The order of the low levels of BeHe₂⁶⁺ (isosceles triangle with apex angle 150°, R = 1 bohr)

Two electrons move in the continuum around fixed nuclei: He(1) and He(2) are each a distance R from Be, at an angle of 150°, where R = 1. In atomic units Ĥ = h₁ + h₂ + 1/r₁₂, with h = −∇²/2 − 2/r_He(1) − 4/r_Be − 2/r_He(2). Energies omit the nuclear repulsion, 2·8/1 + 4/1.9319 ≈ 18.071. The point group is C2v, with He(1) at (0, 0.97, −0.13), Be at (0, 0, 0.13) and He(2) at (0, −0.97, −0.13). Levels are numbered 1¹A₁, 2¹A₁, … in each sector. How much of their order can be proved?

Bounds are rounded outwards (lower ones down, upper ones up). Gaps come from the printed numbers.

The states of h below −2.51 are counted by the eigenvalues above 1 of its Birman–Schwinger kernel. Expanding that in 1518 Sturmians, with a bound on the rest, shows that eigenvalue number 15 is at most 0.973, so there are only 14: 7×a₁ + 3×b₂ + 3×b₁ + a₂. Gaussian orbitals |i⟩ approximate those, and 3×b₂ + 7×a₁ + 3×b₁ + a₂ more allow for correlation. Bounds on their residuals prove h ≥ Σ eᵢ|i⟩⟨i| − 2.51(1 − P), where P projects on all 28. These are the main ones used below, with their radius about the centre of charge, their mean inverse distance from each kind of centre (which shows where they sit) and their e:

orbital | √⟨r²⟩ | ⟨1/r_He(1)⟩ | ⟨1/r_Be⟩ | e
1a₁ | 0.452 | 1.02 | 3.97 | −12.034
1b₂ | 1.02 | 1.47 | 1.18 | −6.880
2a₁ | 1.11 | 1.40 | 1.35 | −6.171
1b₁ | 1.05 | 0.83 | 1.24 | −5.118
3a₁ | 1.1 | 0.84 | 1.23 | −5.002
4a₁ | 1.4 | 0.84 | 0.91 | −3.854
2b₂ | 1.5 | 0.82 | 0.85 | −3.484
1a₂ | 1.6 | 0.76 | 0.76 | −3.367

Without repulsion a configuration has its bare energy, the sum of its e. A state with an electron outside P is only known to lie above −12.034 − 2.51 = −14.544, a ceiling on every bound from these orbitals. Bazley's projection restores part of the repulsion: by Cauchy–Schwarz, 1/r₁₂ is at least the operator that is (Q r₁₂ Q)⁻¹ on a set Q of configurations and 0 elsewhere, so that replacement lowers every level. Here Q holds all 784 products, and the true Ĥ in the same space gives upper bounds (8.5 s). Each gap is relative to the level's distance below the one-electron ion at −12.029.

level | leading configuration (uncertified) | its bare energy | lower | upper | gap
1¹A₁ | (1a₁)² 98% | −12.034 − 12.034 = −24.068 | −21.924 | −21.728 | 2.0%
1³B₂ | 1a₁ 1b₂ over 99% | −12.034 − 6.880 = −18.914 | −17.908 | −17.888 | 0.34%
1¹B₂ | 1a₁ 1b₂ 98% | −12.034 − 6.880 = −18.914 | −17.758 | −17.715 | 0.76%
1³A₁ | 1a₁ 2a₁ 99% | −12.034 − 6.171 = −18.205 | −17.258 | −17.238 | 0.38%
2¹A₁ | 1a₁ 2a₁ 96% | −12.034 − 6.171 = −18.205 | −17.047 | −16.967 | 1.6%
1³B₁ | 1a₁ 1b₁ 98% | −12.034 − 5.118 = −17.152 | −16.135 | −16.111 | 0.59%
2³A₁ | 1a₁ 3a₁ 98% | −12.034 − 5.002 = −17.036 | −16.043 | −16.021 | 0.55%
1¹B₁ | 1a₁ 1b₁ 96% | −12.034 − 5.118 = −17.152 | −16.009 | −15.957 | 1.3%
3¹A₁ | 1a₁ 3a₁ 96% | −12.034 − 5.002 = −17.036 | −15.920 | −15.869 | 1.3%
3³A₁ | 1a₁ 4a₁ 98% | −12.034 − 3.854 = −15.888 | −15.113 | −15.088 | 0.82%
4¹A₁ | 1a₁ 4a₁ 96% | −12.034 − 3.854 = −15.888 | −15.082 | −15.044 | 1.3%
2³B₂ | 1a₁ 2b₂ 98% | −12.034 − 3.484 = −15.518 | −14.771 | −14.730 | 1.5%
2¹B₂ | 1a₁ 2b₂ 94% | −12.034 − 3.484 = −15.518 | −14.752 | −14.703 | 1.8%
1³A₂ | 1a₁ 1a₂ over 99% | −12.034 − 3.367 = −15.401 | −14.696 | −14.663 | 1.3%
1¹A₂ | 1a₁ 1a₂ 99% | −12.034 − 3.367 = −15.401 | −14.691 | −14.654 | 1.4%

The same calculation puts every other level at −14.544 or above, so exactly 8·1 + 7·3 = 29 states lie lower, counting each level's spin and spatial degeneracy. The proved order is 1¹A₁ < 1³B₂ < 1¹B₂ < 1³A₁ < 2¹A₁ < 1³B₁ < 2³A₁ < 1¹B₁ < 3¹A₁ < 3³A₁ < 4¹A₁ < {2³B₂, 2¹B₂} < {1³A₂, 1¹A₂}, with overlapping enclosures in braces. Repulsion puts 2³A₁ below 1¹B₁, although 1a₁ 3a₁ starts 0.116 above 1a₁ 1b₁.

Separate Temple–Lehmann bounds with correlated Gaussians narrow 1¹A₁ to [−21.7395014, −21.7394558], 1³B₂ to [−17.8901825, −17.8901325], 1¹B₂ to [−17.7191956, −17.7191467], 2¹A₁ to [−16.97655, −16.97570] and 3¹A₁ to [−15.8799, −15.8766].

Where one configuration makes up at least half of both a triplet and a singlet of the same symmetry, the best of these enclosures test Hund's rule. The means are those of the pure configuration in each spin:

configuration | levels | ⟨r₁₂⟩ | ⟨1/r₁₂⟩ | singlet − triplet | lower level
1a₁ 1b₂ | 1³B₂, 1¹B₂ | 1.10, 0.990 | 1.05, 1.26 | [0.1709369, 0.1710358] | triplet
1a₁ 2a₁ | 1³A₁, 2¹A₁ | 1.16, 1.11 | 0.982, 1.27 | [0.26145, 0.28230] | triplet
1a₁ 1b₁ | 1³B₁, 1¹B₁ | 1.10, 1.01 | 1.08, 1.29 | [0.102, 0.178] | triplet
1a₁ 3a₁ | 2³A₁, 3¹A₁ | 1.13, 1.05 | 1.05, 1.26 | [0.1411, 0.1664] | triplet
1a₁ 4a₁ | 3³A₁, 4¹A₁ | 1.41, 1.40 | 0.820, 0.889 | [0.006, 0.069] | triplet
1a₁ 2b₂ | 2³B₂, 2¹B₂ | 1.47, 1.46 | 0.805, 0.859 | [−0.022, 0.068] | undecided
1a₁ 1a₂ | 1³A₂, 1¹A₂ | 1.54, 1.53 | 0.751, 0.768 | [−0.028, 0.042] | undecided